Density-matrix conditions for a ring of 9 sites in the Hubbard model

The nine sites have one orbital each, and the nine bonds are 1–2–…–9 and 1–9. The Hamiltonian is H = −t Σ hᵢⱼ + U Σ nᵢ↑nᵢ↓, where hᵢⱼ = Σσ (c†ᵢσ cⱼσ + h.c.) hops along a bond. Here t = 1 and U = 8, so energies are in units of t.

We bound E₀, the lowest energy of this finite lattice model with 10 electrons and any spin, by minimizing ⟨H⟩ under conditions that every two-electron density matrix obeys. The dual solutions are verified in interval arithmetic.

Bounds are rounded outwards (lower ones down, upper ones up). Gaps, gains and their percentages come from the printed numbers.

The one-electron levels are −2, −1.532 (twice), −0.347 (twice), 1 (twice) and 1.879 (twice), so 10 free electrons close a shell below a gap of 1.347. The best determinant found, with Sᶻ = 1, gives E₀ ≤ 4.891 and a Lanczos vector of spin 0 over 15,876 determinants gives E₀ ≤ 3.345, a correlation energy of 1.546.

Averaged over spin rotations and the 18 permutations of the sites that preserve H, the one- and two-electron density matrices have 130 distinct entries, which fix ⟨H⟩ and are tied by ⟨Σnᵢ⟩ = 10 and ⟨c†c(Σnᵢ − 10)⟩ = 0. Condition D asks for ⟨A†A⟩ ≥ 0 for every combination A of products cc, which gives blocks of 45 singlet and 36 triplet pairs. Alone, it lets all 45 electron pairs take the ground state of two electrons with the one-body terms divided by 9. That energy is at least −0.4183 for a singlet and −0.3925 for a triplet, so E₀ ≥ 45×(−0.4183) = −18.8235. This puts 8.04 electrons in one orbital.

Q does the same for c†c†, and G for c†c less a constant, with 81 charge and 81 spin operators. T1 and T2 ask for ⟨A†A + AA†⟩ ≥ 0 with A made of ccc or of c†cc, in which three-electron terms cancel; T2 has 729 spin-½ and 324 spin-3/2 operators. Symmetry splits the blocks further.

conditions | largest block | seconds | E₀ ≥ | gap/correlation energy
DQ | 25 | 0.09 | −0.283 | 235%
DG | 41 | 0.3 | 0.870 | 160%
DQG | 41 | 0.3 | 2.245 | 71%
DQG + T1 | 120 | 1.5 | 2.827 | 34%
DQG + T2 terms within a bond | 41 | 0.3 | 2.537 | 52%
DQG + T2 terms on any two sites | 113 | 0.9 | 2.858 | 32%
DQG + T1 + T2 | 365 | 33 | 3.171 | 11%

The optima found violate the missing conditions by these lowest eigenvalues, for A with a unit vector of coefficients over distinct products of spin orbitals.

optimum | Q (singlet, triplet) | G (charge, spin) | T1 (spin ½, 3/2) | T2 (spin ½, 3/2)
D | −3.5, −3.5 | −10, −32 | −3.9, −3.9 | −32, −32
DQ | imposed | −0.67, −0.73 | −0.17, −0.098 | −0.82, −0.77
DG | −0.11, −0.077 | imposed | −0.14, −0.10 | −0.20, −0.14
DQG | imposed | imposed | −0.082, −0.043 | −0.12, −0.076
DQG + T1 | imposed | imposed | imposed | −0.039, −0.050

A most violated T2 operator at the DQG optimum has 2%, 30% and 68% of its weight on one, two and three sites. Of the 0.926 that T1 and T2 gain together, T1 alone brings 63% and T2 within bonds 32%. Taking one block out of DQG lowers its unrounded bound by 1.241 for Q's singlets, 0.405 for G's spin block, 0.285 for D's singlets, 0.134 for G's charge block and 0.042 for Q's triplets, and by under 0.001 for D's triplets. Some of the uncertified optimal moments compare with the symmetry-averaged trial state's as follows.

moment | DQ | DQG | all five | trial state
⟨n₁↑n₁↓⟩ | 0.122 | 0.131 | 0.143 | 0.144
⟨h₁₂⟩ | 1.008 | 0.795 | 0.793 | 0.778
⟨S₁·S₂⟩ | −0.719 | −0.342 | −0.315 | −0.325
natural occupation 4 | 1.804 | 1.521 | 1.610 | 1.629
natural occupation 5 | 1.804 | 1.521 | 1.610 | 1.629
natural occupation 6 | 0.293 | 0.624 | 0.581 | 0.518
natural occupation 7 | 0.293 | 0.624 | 0.581 | 0.518

As U varies, the first three rungs give these lower bounds.

U | best determinant | trial spin | E₀ ≤ | DQ | DG | DQG | last gap/correlation energy
−4 | −23.845 | 0 | −25.179 | −116.932 | −25.671 | −25.533 | 27%
1 | −8.739 | 0 | −8.883 | −9.323 | −8.940 | −8.910 | 19%
2 | −5.961 | 0 | −6.527 | −7.663 | −6.767 | −6.644 | 21%
4 | −1.062 | 0 | −2.576 | −4.926 | −3.478 | −3.034 | 30%
8 | 4.891 | 0 | 3.345 | −0.283 | 0.870 | 2.245 | 71%
16 | 13.632 | 0 | 12.611 | 8.156 | 6.885 | 10.951 | 163%